Searching for the best lower bound from a fixed number of operators: 3 electrons in 3 orbitals of the carbon dioxide anion with its O1–C and C–O3 bonds stretched to 2.05 Å

The carbon dioxide anion (CO₂⁻, SMILES O=[C][O-], with its heavy atoms numbered from the left), with its O1–C and C–O3 bonds stretched from 1.25 to 2.05 Å. We keep 3 electrons in 3 localized ROHF/6-31G* orbitals of the doublet, and freeze the other 20. Filled in the mean field: 1 = σ(O1–C–O3). Half filled: 2 = p(C). Empty: 3 = σ*(O1–C).

Let a_p and b_p remove an up and a down electron from orbital p, and E_pq = a_p†a_q + b_p†b_q. Then H = Σ h_pq E_pq + ½ Σ (pq|rs) (E_pq E_rs − δ_qr E_ps) is defined by these rounded integrals, with h_pq = h_qp and (pq|rs) = (qp|rs) = (rs|pq). Any others are set to zero. That can drop small repulsion integrals, apart from their mean field, which we add to h. With that and the rounding, this H is only a model of the active space. Energies are in millihartree.
h11 = −993, h22 = −981, h33 = −618, h13 = 121, h23 = 56
(11|11) = 423, (11|22) = 406, (11|33) = 395, (22|22) = 527, (22|33) = 359, (33|33) = 620
(12|12) = 30, (13|13) = 114, (23|23) = 40
(11|13) = −39, (11|23) = −16, (22|13) = −81, (22|23) = −54, (33|12) = 53, (33|13) = 105, (33|23) = 47
(12|13) = 23, (12|23) = 2, (13|23) = 54

E₀ is the lowest energy of this finite-basis H for N↑ = 2 up and N↓ = 1 down electrons. Write u_p = a_p†a_p and d_p = b_p†b_p for the occupations. ⟨H⟩ is linear in the moments, the expectation values of normal-ordered products, which make up the reduced density matrices (RDMs). As H is real, we can take the state to be real, so that a product and its adjoint have the same moment. Minimizing ⟨H⟩ over all values of the moments that meet a chosen set of necessary conditions is a semidefinite program, and gives a lower bound (the variational 2-RDM method, or bootstrap).

The N-representability conditions that we impose are:
- Sum rules: ⟨(N↑ − 2)X⟩ = ⟨(N↓ − 1)X⟩ = 0, where X is 1, a_p†a_q or b_p†b_q.
- Box bounds: a product of occupations has a moment between 0 and 1, and any other moment is within ±0.5.
- ⟨A†A⟩ ≥ 0 for each single operator A that is a product of one or two creators or annihilators.
- The square O†O has ⟨O†O⟩ ≥ 0 for every real combination O of the operators in a chosen basis, so that their moment matrix ⟨A†B⟩ is positive semidefinite. It has a block for each way of changing N↑ and N↓: a†a (with b†b and 1), a†b, b†a, aa, ba, bb, a†a†, a†b†, b†b†, a, b, a† and b†. Complete blocks give the P (pair), Q (hole pair) and G (particle–hole) conditions.

This H is small enough to diagonalize, so we do that first. To make a trial state, we take the main kets of the exact lowest state, and optimize and round their amplitudes. This trial state, which we don't normalize, gives an upper bound. In its kets, pq creates the singlet pair a_p†b_q† + a_q†b_p†, pp creates a_p†b_p†, and a lone p creates a_p†.
ψ = 200|11 2⟩ − 32|33 2⟩ + 17|33 1⟩ − 16|22 1⟩ + 10|13 2⟩ + 9|22 3⟩ − 5|23 1⟩
Its energy is U ≈ −1785.629, and its correlation energy, counted from its first ket, is 24. The orbitals hold 1.93, 1.00 and 0.07 electrons. By the gap we mean U minus the lower bound, and by a gain or loss a rise or fall of the lower bound. We also solve with complete blocks beforehand, and use that bound and E₀ to judge our progress and decide when to stop.

We start with these operators in the basis:
Complete blocks: bb
The bound is then −3163.

We may add 13 operators, and want the smallest gap. We first choose them greedily. At each step we look for single operators or small groups that would rule out the current minimizer, and shortlist them, mainly by cheap estimates that use ψ. We try each candidate by solving again, and keep the one that raises the bound most per operator. Those that we show or work through are picked afterwards: the winner, and a sample that favours large gains and violations. Choices are made before rounding, and ties or very near ties are broken arbitrarily. Gains, losses and computed bounds follow from the rounded gaps, so a very small gain or loss shows as zero. Moments, matrix entries, weights and other diagnostics are each rounded from unrounded values, so they can disagree in the last digits, or show as zero when small. Numbers are computed in floating point unless they are called proved. Proved bounds are rounded outwards, and the windows between them come from the printed numbers, as do percentages. By the minimizer we mean the optimal moments, taken near their analytic centre if they aren't unique.

The dual solution is a certificate: it writes ⟨H⟩ as the bound plus nonnegative terms, such as weighted squares. A term's slack is its value in ψ, so the slacks add up to the gap and show where the bound, or ψ, falls short. In a tight certificate, an operator's square can therefore have a large weight only if the operator nearly annihilates ψ. A certificate's split into squares isn't unique, so squares that we quote in different places can come from different splits.

Step 1. The gap is 1377. We try 22 candidates, and show 9.
(a) The minimizer has ⟨a2†b3†b1a3⟩ = −0.5 (0.00 in ψ; coefficient 108 in ⟨H⟩, counting every term with this moment), ⟨d3a2†a3⟩ = −0.5 (−0.01 in ψ; coefficient 94 in ⟨H⟩), ⟨u3b1†b3⟩ = −0.5 (−0.01 in ψ; coefficient 210 in ⟨H⟩), ⟨u2d3⟩ = 0, ⟨u3d1⟩ = 0 and ⟨u3d3⟩ = 0. For O = b3a2 + b1a3 + b3a3,
⟨O†O⟩ = ⟨u2d3⟩ + ⟨u3d1⟩ + ⟨u3d3⟩ + 2⟨a2†b3†b1a3⟩ + 2⟨d3a2†a3⟩ + 2⟨u3b1†b3⟩ = 0.00 + 0.00 + 0.00 − 1.00 − 1.00 − 1.00 = −3.00, against 0.04 in ψ.
Adding b3a2, b1a3 and b3a3 would constrain ⟨u3b1†b3⟩, ⟨d3a2†a3⟩ and ⟨a2†b3†b1a3⟩, whose box-bound terms have slack 163 + 63 + 54 = 280. They gain 284.
(b) The minimizer has ⟨a1†b3†b1a3⟩ = −0.5 (0.00 in ψ; coefficient 228 in ⟨H⟩), ⟨u1d3⟩ = 0, ⟨d3a1†a2⟩ = −0.5 and ⟨d3a1†a3⟩ = −0.5. For O = b3a1 + b3a2 + b1a3 + b3a3,
⟨O†O⟩ = ⟨u1d3⟩ + ⟨u2d3⟩ + ⟨u3d1⟩ + ⟨u3d3⟩ + 2⟨d3a1†a2⟩ + 2⟨a1†b3†b1a3⟩ + 2⟨d3a1†a3⟩ + 2⟨a2†b3†b1a3⟩ + 2⟨d3a2†a3⟩ + 2⟨u3b1†b3⟩ = 0.00 (diagonal) − 6.00 (cross terms) = −6.00, against 0.01 in ψ.
Adding b3a1, b3a2, b1a3 and b3a3 would constrain ⟨u3b1†b3⟩, ⟨d3a1†a3⟩, ⟨a1†b3†b1a3⟩, ⟨d3a2†a3⟩ and 2 more, whose box-bound terms have slack 163 + 140 + 115 + 63 + 105 = 586. They gain 595.
Gains from other candidates: a1†a3 and b1†b3 → 114; u3 and b1†b3 → 166; a1†b3, a2†b1, a2†b2 and a2†b3 → 191; b1†a3 and b3†a3 → 108; b1a3 and b3a3 → 166; a1†b3†, a2†b3† and a3†b1† → 170; a1†b3†, a2†b3† and a3†b3† → 4.
We keep b3a1, b3a2, b1a3 and b3a3.

Step 2. The gap is 782. We try 22 candidates.
Slack in each block or other part of the certificate, leaving out any that rounds to zero: box bounds 764, single operators 14, ba 4.
The off-diagonal moments that lower the minimizer's energy most, relative to ψ, are ⟨d2a1†a3⟩ = 0.5 (0.00 in ψ; coefficient −162 in ⟨H⟩), ⟨a1†b1†b3a3⟩ = −0.5 (−0.15 in ψ; coefficient 228 in ⟨H⟩) and ⟨u2a1†a3⟩ = 0.5 (0.03 in ψ; coefficient −166 in ⟨H⟩).
As a check, we then solve for each operator not yet in block ba, with these gains: b1a1 → 138; b2a1 → 91; b1a2 → 86; b2a2 → 70; b2a3 → 222.
The best of these is also the best of our candidates. We keep b2a3, which takes a pair from p(C) and σ*(O1–C). Since b2a3 takes an electron from the nearly empty σ*(O1–C), it nearly annihilates ψ, and its square averages to only 0.0025 there. The new certificate has b2a3 in the square of b3a3 + 0.72 b3a1 + 0.71 b1a3 + 0.61 b2a3 + …, with weight 122, and its cross terms with b2a3 supply all of the coefficient 108 of ⟨a1†b3†b2a3⟩ in ⟨H⟩.

Step 3. The gap is 560. We try 22 candidates, and show 12.
Terms with most slack, taking at most one from each block: 228(0.5 + ⟨a1†b1†b3a3⟩) has 79; 108(0.5 + ⟨a1†b2†b3a3⟩) has 53; 108(0.5 + ⟨a2†b1†b3a3⟩) has 45.
(a) The minimizer has ⟨u1b1†b3⟩ = −0.5 (0.07 in ψ; coefficient −78 in ⟨H⟩), ⟨a1†b1†b3a2⟩ = −0.5 (0.00 in ψ; coefficient 46 in ⟨H⟩), ⟨u1d1⟩ = 1, ⟨u1d3⟩ = 0, ⟨u2d3⟩ = 0 and ⟨d3a1†a2⟩ = 0. For O = b3a1 + b3a2 + 0.7 b1a1,
⟨O†O⟩ = ⟨u1d3⟩ + ⟨u2d3⟩ + 0.49⟨u1d1⟩ + 2⟨d3a1†a2⟩ + 1.4⟨u1b1†b3⟩ + 1.4⟨a1†b1†b3a2⟩ = 0.00 + 0.00 + 0.49 + 0.00 − 0.70 − 0.70 = −0.91, against 0.58 in ψ.
Adding b1a1 would constrain ⟨a1†b1†b3a3⟩, ⟨u1b1†b3⟩, ⟨a1†b1†b3a2⟩ and ⟨a1†b1†b2a3⟩, whose box-bound terms have slack 79 + 25 + 23 + 21 = 148. It gains 160.
(b) The minimizer has ⟨a1†b2†b3a3⟩ = −0.5 (−0.01 in ψ; coefficient 108 in ⟨H⟩), ⟨u3⟩ = 0, ⟨d2⟩ = 0, ⟨u1u3⟩ = 0 and ⟨d2d3⟩ = 0. For O = a1†a3 + b3†b2,
⟨O†O⟩ = [⟨u3⟩ − ⟨u1u3⟩] + [⟨d2⟩ − ⟨d2d3⟩] + 2⟨a1†b2†b3a3⟩ = 0.00 + 0.00 − 1.00 = −1.00, against 0.01 in ψ.
Adding a1†a3 and b3†b2 would constrain ⟨a1†b2†b3a3⟩, whose box-bound term has slack 53. They gain 54.
Gains from other candidates: a1†a3, a2†a3 and b3†b2 → 95; a1†b2, a2†b3 and a3†b2 → 84; a1†b2 and a3†b2 → 42; a1†b3 and a3†b1 → 95; a1†b3 and a3†b2 → 54; a2†b2 and a3†b2 → 37; b2a1 → 133; b1a2 → 88; b2a2 → 107; a1†b1† and a3†b3† → 81.
We keep b1a1, which takes a pair from σ(O1–C–O3). To see why b3a3 and b1a1 go together, note that b3a3|33 2⟩ = b1a1|11 2⟩. These kets have amplitudes −32 and 200 in ψ, so they cancel in b3a3 + 0.16 b1a1. Its square averages to 0.0069 in ψ, against 0.031 for b3a3 alone. The new certificate has b1a1 in the square of b3a3 + 0.2 b3a2 + 0.2 b2a3 + 0.18 b1a1 + …, with weight 629, and its cross terms with b1a1 supply all of the coefficient 228 of ⟨a1†b1†b3a3⟩ in ⟨H⟩.

Step 4. The gap is 400. We try 22 candidates.
Off the diagonal, the energy is lowered most by ⟨d2a1†a3⟩ = 0.5 (0.00 in ψ; coefficient −162 in ⟨H⟩), ⟨u2a1†a3⟩ = 0.5 (0.03 in ψ; coefficient −166 in ⟨H⟩), ⟨u2b1†b3⟩ = 0.5 (0.06 in ψ; coefficient −162 in ⟨H⟩) and ⟨d2a2†a3⟩ = 0.5 (0.00 in ψ; coefficient −108 in ⟨H⟩).
As a check, we then solve for each operator not yet in block ba, with these gains: b2a1 → 130; b1a2 → 85; b2a2 → 132.
The best of these is also the best of our candidates. We keep b2a2, which takes a pair from p(C).

In tables, O combines the new operators, and perhaps some already in the basis, so that its square has a negative average at the minimizer.

Step 5. The gap is 268.4. We try 22 candidates, and show 7.
Terms with most slack: 108(0.5 + ⟨a1†b2†b3a3⟩) has 53; 108(0.5 + ⟨a2†b1†b3a3⟩) has 45.
Off the diagonal, the energy is lowered most by ⟨d2a1†a3⟩ = 0.5 (0.00 in ψ; coefficient −162 in ⟨H⟩), ⟨u2a1†a3⟩ = 0.5 (0.03 in ψ; coefficient −166 in ⟨H⟩) and ⟨u2b1†b3⟩ = 0.5 (0.06 in ψ; coefficient −162 in ⟨H⟩).
The minimizer has ⟨a2†b1†b2a3⟩ = −0.5 (0.02 in ψ; coefficient 4 in ⟨H⟩), ⟨a1†b3†b1a2⟩ = −0.5 (0.00 in ψ; coefficient 46 in ⟨H⟩), ⟨u1d3⟩ = 0.01, ⟨u2d1⟩ = 0.93, ⟨u3d2⟩ = 0.01 and ⟨a1†b3†b2a3⟩ = −0.01. For O = b3a1 + b2a3 + 0.8 b1a2,
⟨O†O⟩ = ⟨u1d3⟩ + ⟨u3d2⟩ + 0.64⟨u2d1⟩ + 2⟨a1†b3†b2a3⟩ + 1.6⟨a1†b3†b1a2⟩ + 1.6⟨a2†b1†b2a3⟩ = 0.01 + 0.01 + 0.60 − 0.02 − 0.80 − 0.80 = −1.00, against 0.66 in ψ.
Adding b1a2 would constrain ⟨a2†b1†b3a3⟩, ⟨a1†b3†b1a2⟩, ⟨u2b1†b3⟩, ⟨a2†b1†b2a3⟩ and ⟨d1a2†a3⟩, whose box-bound terms have slack 45 + 23 + 18 + 2 + 1 = 89. It gains 85.8.
Other candidates:
add | O | ⟨O†O⟩ | in ψ | gain
a1†a3, b3†b2 | a1†a3 + b3†b2 | −0.94 | 0.013 | 50.1
a1†b1, a3†b2 | a1†b1 − a3†b2 | −1.0 | 0.02 | 22.8
a1†b2, a1†b3, a3†b2 | a3†b2 + 0.9 a1†b2 − 0.9 a1†b3 | −2.2 | <0.01 | 101.8
a1†b3, a3†b2 | a1†b3 − a3†b2 | −0.94 | 0.006 | 50.7
b2a1 | b2a1 + 0.7 b3a1 + 0.7 b3a2 | −1.4 | 0.03 | 128.8
a1†b3†, a2†b1†, a3†b3† | a1†b3† + a2†b1† + 0.6 a3†b3† | −1.9 | 0.21 | 90.0
We keep b2a1, which takes a pair from σ(O1–C–O3) and p(C). The new certificate has b2a1 in the square of b3a3 − 0.8 b2a3 + 0.43 b1a3 + 0.38 b2a1 + …, with weight 141, and its cross terms with b2a1 supply all of the coefficient 108 of ⟨a1†b2†b3a3⟩ in ⟨H⟩.

Steps 6 to 8, showing only what we keep:
step | gap | add | O | ⟨O†O⟩ | in ψ | gain
6 | 139.6 | b1a2 | b1a3 + b3a3 + 0.8 b1a2 | −1.0 | 0.50 | 100.5
7 | 39.1 | a1†b1, a2†b1, a2†b2 | a1†b1 + 0.8 a2†b1 − 0.5 a2†b2 | −1.0 | <0.01 | 19.8
8 | 19.28 | a2†b3 | a1†b1 − a2†b3 | −0.33 | 0.017 | 5.56

With 13 operators added, the bound is −1799.35 and the gap is 13.72.

Later choices can make earlier ones redundant, so we next try swaps. We take out each of the added operators in turn, try up to 20 likely others in its place, and list the best of them. For up to seven rounds we make the best swap, unless it gains very little. After the first round, a table may show only the best swap and a random sample of the others.

Swap 1. The gap is 13.72.
Slack by part: single operators 0.4, a†b 0.4, ba 12.9.
Off the diagonal, the energy is lowered most by ⟨a1†b1†b2a2⟩ = −0.20 (0.00 in ψ; coefficient 60 in ⟨H⟩), ⟨u2a1†a3⟩ = 0.10 (0.03 in ψ; coefficient −166 in ⟨H⟩) and ⟨a1†b1†b3a2⟩ = −0.13 (0.00 in ψ; coefficient 46 in ⟨H⟩).
take out | gap without it | put in | gap then
a1†b1 | 37.5 | a1†b2 | 24.86
a2†b1 | 21.68 | a3†b1 | 18.28
a2†b2 | 28.87 | a1†b2 | 14.48
a2†b3 | 19.28 | a1†b2 | 14.32
b1a1 | 172.2 | a1†b2 | 142.1
b2a1 | 133.8 | a3†b2 | 109.7
b3a1 | 376 | a3†b3 | 259.4
b1a2 | 68.3 | a3†b1 | 32.8
b2a2 | 121.4 | a3†b2 | 43.6
b3a2 | 253.4 | a3†b3 | 95.2
b1a3 | 389 | a3†b3 | 225.8
b2a3 | 269.6 | a1†b2 | 213.6
b3a3 | 599 | a1†b3 | 471
These swaps would gain very little, if anything, so we stop.

A greedy search favours the blocks that it has already opened. So for each block that lacks more than 3 operators at the start, we also try filling it first, and using the others only once it stops gaining. In both stages we undo any last steps that gain little per operator. These are the operators picked, with the gap after each:
Block a†a first: u3 and b1†b3 → 1211; a1†a3, a2†a3, b3†b2 and d3 → 740; b3†b1 → 607; a2†a1 → 502; b2†b3 → 397; d2 → 309; b1†b2 → 214.9; u2 → 134.1; a3†a1 → 80.6.
Block a†b first: a1†b3 and a3†b3 → 1233; a1†b1 → 1098; a2†b1, a2†b2 and a2†b3 → 573; a1†b2 → 384; a3†b2 → 172.4; a3†b1 → 0.072.
Block b†a first: b1†a1 and b3†a3 → 1269; b2†a3 → 1205; b1†a3 → 1147; b1†a2 → 1091; b2†a1 → 1020; b3†a2 → 932; b2†a2 → 835; b3†a1 → 748; b3a1, b1a3, b2a3 and b3a3 → 330.
Block ba first: we end with the same operators as the greedy search.
Block a†b† first: a1†b3† and a3†b1† → 1263; a1†b1†, a2†b3†, a3†b2† and a3†b3† → 989; a1†b2† → 781; a2†b2† → 561; a2†b1† → 280.3; b1a3, b2a3 and b3a3 → 184.8; b3a1 → 107.0.
We also try a beam search, with a tighter shortlist. It extends each basis by only its most promising candidates, and keeps the best four such bases of each size, counting those with equal gaps as one. It ends with the same operators as the greedy search.

We can also work downwards, by completing blocks and then repeatedly dropping the new operators that the certificate needs least, until few enough are left:
blocks completed | new operators | gap with them all | left after pruning | gap
a†a | 19 | 13.63 | 1, a1†a3, a2†a1, a2†a3, a3†a1, a3†a2, u3, d1, b1†b3, b2†b1, b3†b1, b3†b2, d3 | 175.4
all | 76 | 0.072 | a1†b1, a1†b2, a1†b3, a2†b1, a2†b2, a2†b3, a3†b1, a3†b2, a3†b3, b1a1, b3a1, b2a2, b3a3 | 0.072

The best choice that we kept is a1†b1, a1†b2, a1†b3, a2†b1, a2†b2, a2†b3, a3†b1, a3†b2 and a3†b3, with a gap of 0.072 against the greedy 13.72. It has 4 operators in common with the greedy choice.

Completing every block, which gives all of P, Q and G, would leave a gap of 0.072. Adding the T1 and T2 conditions as well, ⟨O†O + OO†⟩ ≥ 0 for every cubic O, would leave 0.072.

For a proof in whole numbers, we take the conditions that we chose, and leave out operators or split blocks wherever that loses little. We then search for whole numbers near their sum-of-squares certificate for 20⟨H⟩, by lattice reduction and simulated annealing, having found nothing good enough for 10⟨H⟩. Each Gram matrix Z below is given by its lower triangle. It is positive semidefinite, since in Gaussian elimination every pivot is positive, and so Σ Z_AB ⟨A†B⟩ ≥ 0.

a1†b3: 17330
a2†b3: −1040 17035
a1†b2: 980 −40 8168
a3†b3: −2860 −1280 −1080 6475
a1†b1: 2900 −460 1060 −2280 6222
a2†b1: −460 3740 −600 −1080 20 5547
a2†b2: −40 1740 20 −800 −600 1060 4733
a3†b2: −1080 −800 860 −280 −460 −40 740 2795
a3†b1: −2280 −1080 −460 20 20 −20 −40 0 475
Pivots: 17330, 16973, 8113, 5775, 5118, 4540, 4295, 2382, 0.48

Sum rules: (N↑ − 2)(−10130 + 3370 u1 − 40 a1†a2 − 3320 a1†a3 + 4150 u2 − 1560 a2†a3 + 2230 u3 + 8327 d1 + 2120 b1†b2 + 4240 b1†b3 + 9933 d2 + 1320 b2†b3 + 18875 d3) + (N↓ − 1)(−15450 + 6355 u1 + 40 a1†a2 − 1520 a1†a3 + 5340 u2 − 680 a2†a3 − 367687 d1 − 40 b1†b2 − 3320 b1†b3 − 366912 d2 − 1560 b2†b3 − 368807 d3)
Subtract the averages of all these from 20⟨H⟩. For example, these coefficients of 20⟨H⟩ split as follows:
⟨a1†a3⟩: 4840 = 4840 (sum rules)
⟨b1†b3⟩: 4840 = 13320 (a†b) − 8480 (sum rules)
⟨u1b1†b3⟩: −1560 = −5800 (a†b) + 4240 (sum rules)
⟨u2a1†a3⟩: −3320 = −3320 (sum rules)
⟨d1a1†a3⟩: −1560 = −40 (a†b) − 1520 (sum rules)
⟨a1†b1†b2a3⟩: 920 = 920 (a†b)
⟨a1†b1†b3a3⟩: 4560 = 4560 (a†b)
⟨d3a1†a3⟩: 4200 = 5720 (a†b) − 1520 (sum rules)
⟨u2b1†b3⟩: −3240 = −7480 (a†b) + 4240 (sum rules)
⟨a2†b1†b3a3⟩: 2160 = 2160 (a†b)
The remainder is −35710 − 5⟨u1⟩ + 20⟨u1u3⟩ + 48⟨u3d1⟩ + 42⟨u3d2⟩ + 742119⟨d1d2⟩ + 742114⟨d1d3⟩ + 742099⟨d2d3⟩, which by the box bounds is at least −35715.
So E₀ ≥ −35715/20. The computed bound was −1785.701, so this shorter proof gives up 0.049.

With the trial state, we have proved −1785.750 ≤ E₀ ≤ −1785.629, a window of 0.121, or 0.50% of ψ's correlation energy. Our earlier diagonalization gave E₀ ≈ −1785.701, so the lower bound is off by 0.049 and the upper by 0.072.